Quantum Max Cut on a sawtooth ring of 7 triangles

On 14 qubits, hᵢⱼ = (1 − SWAPᵢⱼ)/2 projects on a singlet. Bound the top eigenvalue λ of Σ hᵢⱼ over the 21 edges 1–2, 1–3, 1–13, 1–14, 2–3, 3–4, 3–5, 4–5, 5–6, 5–7, 6–7, 7–8, 7–9, 8–9, 9–10, 9–11, 10–11, 11–12, 11–13, 12–13, 13–14.

Bounds are rounded outwards (lower ones down, upper ones up). Percentages come from the printed bounds.

Any state's score bounds λ from below. A maximum cut, {1,3,4,6,7,8,10,11,12,14} | {2,5,9,13}, misses 1–3, 1–14, 3–4, 6–7, 7–8, 10–11, 11–12, and scores 14/2 as a product state. Singlets on the matching 1–2, 3–4, 5–6, 7–8, 9–10, 11–12, 13–14 leave 1/4 on the other edges, and score 7 + 14/4 = 10.5.

From above, a star of d edges has Σh ≤ (d+1)/2, so the positive parts of 2⟨h⟩ − 1 form a fractional matching. Its dual, yᵢ + yⱼ ≥ 1 with y = 1 on {1,3,5,7,9,11,13} (0 elsewhere), gives λ ≤ (21 + 7)/2 = 14.

Squares of Hermitian operators are nonnegative, and expand by h² = h and {hᵢⱼ, hᵢₖ} = (hᵢⱼ + hᵢₖ − hⱼₖ)/2. Images are under the 14 symmetries generated by (2 14)(3 13)(4 12)(5 11)(6 10)(7 9) and (1 3)(4 14)(5 13)(6 12)(7 11)(8 10).
  (3 − 2(h₁,₂ + h₁,₃ + h₂,₃))² = 9 − 6(h₁,₂ + h₁,₃ + h₂,₃), weight 1, 7 images
The weighted sum is ≥ 0, with constant 7×9 = 63. Each coefficient of −h should reach 6:
  14 edges like 1–2: 6
  7 edges like 1–3: 6
So λ ≤ 63/6 = 10.5.

The matching state attains this, so λ = 10.5 exactly, and the stars are 33% off. At level k of a hierarchy, a semidefinite program finds the best sum of squares of degree-k polynomials in Paulis or swaps:
  Pauli level 1 (10 moments): λ ≤ 13.1251, 25% off
  swap level 1 (250 moments, 0.1 s): λ ≤ 10.50001, <0.001% off

Total spin 7 scores 0. For each lower total spin S, the top eigenvalue, and its bound from swap level 1 with ⟨hS²⟩ = S(S+1)⟨h⟩ imposed:
  S = 6, irrep [13,1], dimension 14 − 1 = 13: 2.927; bound 3.057
  S = 5, irrep [12,2], dimension 91 − 14 = 77: 5.668; bound 5.999
  S = 4, irrep [11,3], dimension 364 − 91 = 273: 7.939; bound 8.286
  S = 3, irrep [10,4], dimension 1001 − 364 = 637: 9.266; bound 9.854
  S = 2, irrep [9,5], dimension 2002 − 1001 = 1001: 9.874; bound 10.499
  S = 1, irrep [8,6], dimension 3003 − 2002 = 1001: 10.248; bound 10.501
  S = 0, irrep [7,7], dimension 3432 − 3003 = 429: 10.500; bound 10.501
Only S = 0 and 1 have bounds reaching λ.